Testing whether energies add for a quadratic-plus-quartic potential on the half-line

(a) A particle on the half-line x > 0, with ψ(0) = 0, has H = −d²/dx² + V with V = 4x⁴ + x²/4 (ħ²/2m = 1). E₀ is its lowest energy. Writing ψ = xf(x) makes f a radial function in 3 dimensions, with ∇²f = f″ + 2f′/x and weight x². Let e₁ and e₂ be the corresponding energies with V replaced by V₁ = x²/4 and by V₂ = 4x⁴. Prove or refute the claim E₀ ≥ e₁ + e₂.
(b) As in (a), with V = 4x⁴ + 4x², V₁ = 4x⁴ and V₂ = 4x².

Bounds are rounded outwards (lower ones down, upper ones up). Percentages and bounds on e₁ + e₂ come from the rounded numbers as printed.

(a) Adding the two Hamiltonians counts the kinetic energy twice, so the claim is not automatic. For real W(x), integrating ‖f′ + Wf‖² by parts gives H = A†A + U, with A = d/dx + W and U = V + div W − W², where div W = W′ + 2W/x (it is enough to treat f that vanish near x = 0). As A†A ≥ 0, H ≥ inf U, and a number lies under U if the difference can be written with no negative term.

For V₁. With W = ax, U = (1/4 − a²)x² + 3a, and inf U is largest near a = 0.500. For W = x/2,
  div W = 3/2 and W² = x²/4
  U = 3/2
so e₁ ≥ 3/2 = 1.5.

For V₂. With W = bx² + ax, U = (4 − b²)x⁴ − 2abx³ − a²x² + 4bx + 3a, and inf U is largest near a = 1.89 and b = 0.707. For W = 3x²/4 + 15x/8,
  div W = 3x + 45/8 and W² = 9x⁴/16 + 45x³/16 + 225x²/64
  U = 55x⁴/16 − 45x³/16 − 225x²/64 + 3x + 45/8
  U − 45/8 = 55x⁴/16 − 45x³/16 − 225x²/64 + 3x = (55/16)x²(x − 1)² + (65/16)x(x − 89/104)² + 331x/13312 ≥ 0
so e₂ ≥ 45/8 > 5.62.

For V. The state f = e^(−ax²/2) has ⟨xⁿ⁺²⟩/⟨xⁿ⟩ = (n + 3)/(2a), and kinetic energy 3a/2. So ⟨H⟩ = 3a/2 + 15/a² + 3/(8a), which has a minimum near a = 2.75, and a = 3 gives E₀ ≤ 9/2 + 5/3 + 1/8 = 151/24 < 6.30.

So E₀ ≤ 6.30 < 7.12 ≤ e₁ + e₂, and the claim is false. Numerically (uncertified) e₁ ≈ 1.500, e₂ ≈ 6.032 and E₀ ≈ 6.173, so the sum is off by 22% of the zero-point energy.

(b) For V₁. With W = ax, U = 4x⁴ − a²x² + 3a, and inf U is largest near a = 2.29. For W = 2x,
  div W = 6 and W² = 4x²
  U = 4x⁴ − 4x² + 6
  U − 5 = 4x⁴ − 4x² + 1 = 4(x² − 1/2)² ≥ 0
so e₁ ≥ 5.

For V₂. With W = ax, U = (4 − a²)x² + 3a, and inf U is largest near a = 2.00. For W = 2x,
  div W = 6 and W² = 4x²
  U = 6
so e₂ ≥ 6.

For V. The state f = e^(−ax²/2) has ⟨xⁿ⁺²⟩/⟨xⁿ⟩ = (n + 3)/(2a), and kinetic energy 3a/2. So ⟨H⟩ = 3a/2 + 15/a² + 6/a, which has a minimum near a = 3.20, and a = 3 gives E₀ ≤ 9/2 + 5/3 + 2 = 49/6 < 8.17.

So E₀ ≤ 8.17 < 11.00 ≤ e₁ + e₂, and the claim is false. Numerically (uncertified) e₁ ≈ 6.032, e₂ ≈ 6.000 and E₀ ≈ 8.104, so the sum is off by 48% of the zero-point energy.